Hydrogen in a spherical cavity with a harmonic potential: hypervirial bounds

In atomic units, H = −½∇² − 1/r + 8r² acts in the 3D continuum region r < 1, with ψ = 0 at r = 1. Use moments of the density to locate E, the lowest level with ℓ = 0, and its force on the wall at r = R = 1, meaning −∂E/∂R at fixed potential. Levels are counted within that sector.

Bounds, including intermediate ones, are rounded outwards (lower ones down, upper ones up). Gaps come from the printed numbers.

With r = x and e = 2E, u = r × (radial function) obeys −u″ + Qu = eu, where Q = −2/x + 16x². Let ∫u² dx = 1 and w = u′(1)². For g(0) = 0, the commutator with g∂ + ∂g gives ⟨Dg⟩ = g(1)w, where Dg = ½g‴ + 2(e − Q)g′ − Q′g. So
  g = x: w = 2e + 2⟨1/x⟩ − 64⟨x²⟩
  g = x²: w = 4e⟨x⟩ + 6 − 96⟨x³⟩
  g = x³: w = 6e⟨x²⟩ + 3 + 10⟨x⟩ − 128⟨x⁴⟩
  g = x⁴: w = 8e⟨x³⟩ + 12⟨x⟩ + 14⟨x²⟩ − 160⟨x⁵⟩
  g = x⁵: w = 10e⟨x⁴⟩ + 30⟨x²⟩ + 18⟨x³⟩ − 192⟨x⁶⟩
  g = x⁶: w = 12e⟨x⁵⟩ + 60⟨x³⟩ + 22⟨x⁴⟩ − 224⟨x⁷⟩
If Dg > 0 inside and g(1) ≤ 0, the two sides have opposite signs, so no level has that e. Dg is linear in e, so checking two energies excludes all between. The windows below are placed knowing the levels, from local-energy bounds.

The term 8r² is at least 0. Removing the wall at r = 1 lowers every level, to the Coulomb level n = 1, so E ≥ −1²/(2·1²) = −0.5000. The search therefore starts at e = −1.

g = 3x − 15x² + 20x³ − 9x⁴ has g(1) = −1 and
  x·Dg = e(6x − 60x² + 120x³ − 72x⁴) + 6 − 30x + 92x² − 318x³ + 1440x⁴ − 2560x⁵ + 1440x⁶.
At e = −1 that is 6 − 36x + 152x² − 438x³ + 1512x⁴ − 2560x⁵ + 1440x⁶, which stays above 3 on 0 < x < 1, coming closest near x = 0.18.
At e = 3 that is 6 − 12x − 88x² + 42x³ + 1224x⁴ − 2560x⁵ + 1440x⁶, which stays above 0.31 on 0 < x < 1, coming closest near x = 0.32.
This excludes −1 ≤ e ≤ 3.

g = 4x − 4x² − 52x³ + 137x⁴ − 127x⁵ + 42x⁶ has g(1) = 0 and
  x·Dg = e(8x − 16x² − 312x³ + 1096x⁴ − 1270x⁵ + 504x⁶) + 8 − 180x + 1124x² − 2148x³ + 618x⁴ + 7580x⁵ − 21920x⁶ + 24384x⁷ − 9408x⁸.
At e = 3 that is 8 − 156x + 1076x² − 3084x³ + 3906x⁴ + 3770x⁵ − 20408x⁶ + 24384x⁷ − 9408x⁸, which stays above 0.29 on 0 < x < 1, coming closest near x = 0.12.
At e = 7 that is 8 − 124x + 1012x² − 4332x³ + 8290x⁴ − 1310x⁵ − 18392x⁶ + 24384x⁷ − 9408x⁸, which stays above 0.1 on 0 < x < 1, coming closest near x = 0.34.
This excludes 3 ≤ e ≤ 7.

g = −6x² + 31x³ − 55x⁴ + 41x⁵ − 11x⁶ has g(1) = 0 and
  x·Dg = e(−24x² + 186x³ − 440x⁴ + 410x⁵ − 132x⁶) + 57x − 350x² + 460x³ + 654x⁴ − 4210x⁵ + 8800x⁶ − 7872x⁷ + 2464x⁸.
At e = 17 that is 57x − 758x² + 3622x³ − 6826x⁴ + 2760x⁵ + 6556x⁶ − 7872x⁷ + 2464x⁸, which stays above 0.45x on 0 < x < 1, coming closest near x = 0.65.
At e = 20 that is 57x − 830x² + 4180x³ − 8146x⁴ + 3990x⁵ + 6160x⁶ − 7872x⁷ + 2464x⁸, which stays above 0.16x on 0 < x < 1, coming closest near x = 0.69.
This excludes 17 ≤ e ≤ 20.

Local-energy bounds show that the lowest level is the only one between e = 7 and 17, with the next Δ ≈ 29.9 higher. For each degree of g, linear programs extend chains of excluded windows inwards from those two values until the steps become small, each aimed part of the way to the known level and checked exactly. On what is left, any g with g(1) = 1 puts w between the extremes of Dg.
degree | new windows | e ≥ | e ≤ | gap/Δ | w ≥ | w ≤ | seconds
4 | 0 | 7 | 17 | 0.33 | 0 | 23 | 0.06
6 | 11 | 7.8 | 11.8 | 0.13 | 7.5 | 13.0 | 0.2
8 | 7 | 8.1 | 10.2 | 0.070 | 8.2 | 11.2 | 0.2
10 | 22 | 8.38 | 8.93 | 0.018 | 8.65 | 9.38 | 0.5
12 | 12 | 8.46 | 8.80 | 0.011 | 8.75 | 9.20 | 0.5
14 | 4 | 8.48 | 8.79 | 0.010 | 8.78 | 9.18 | 0.3
16 | 4 | 8.50 | 8.78 | 0.0094 | 8.80 | 9.17 | 0.4
The best of these give 4.25 ≤ E ≤ 4.39, and the force w/(2R³) = w/2 lies between 4.40 and 4.59.

The eigenfunction has e ≈ 8.530, ⟨1/x⟩ ≈ 2.949, ⟨x⟩ ≈ 0.4345 and ⟨x²⟩ ≈ 0.2206 (uncertified), so the first relation reads w ≈ 17.060 + 5.898 − 14.118 ≈ 8.84.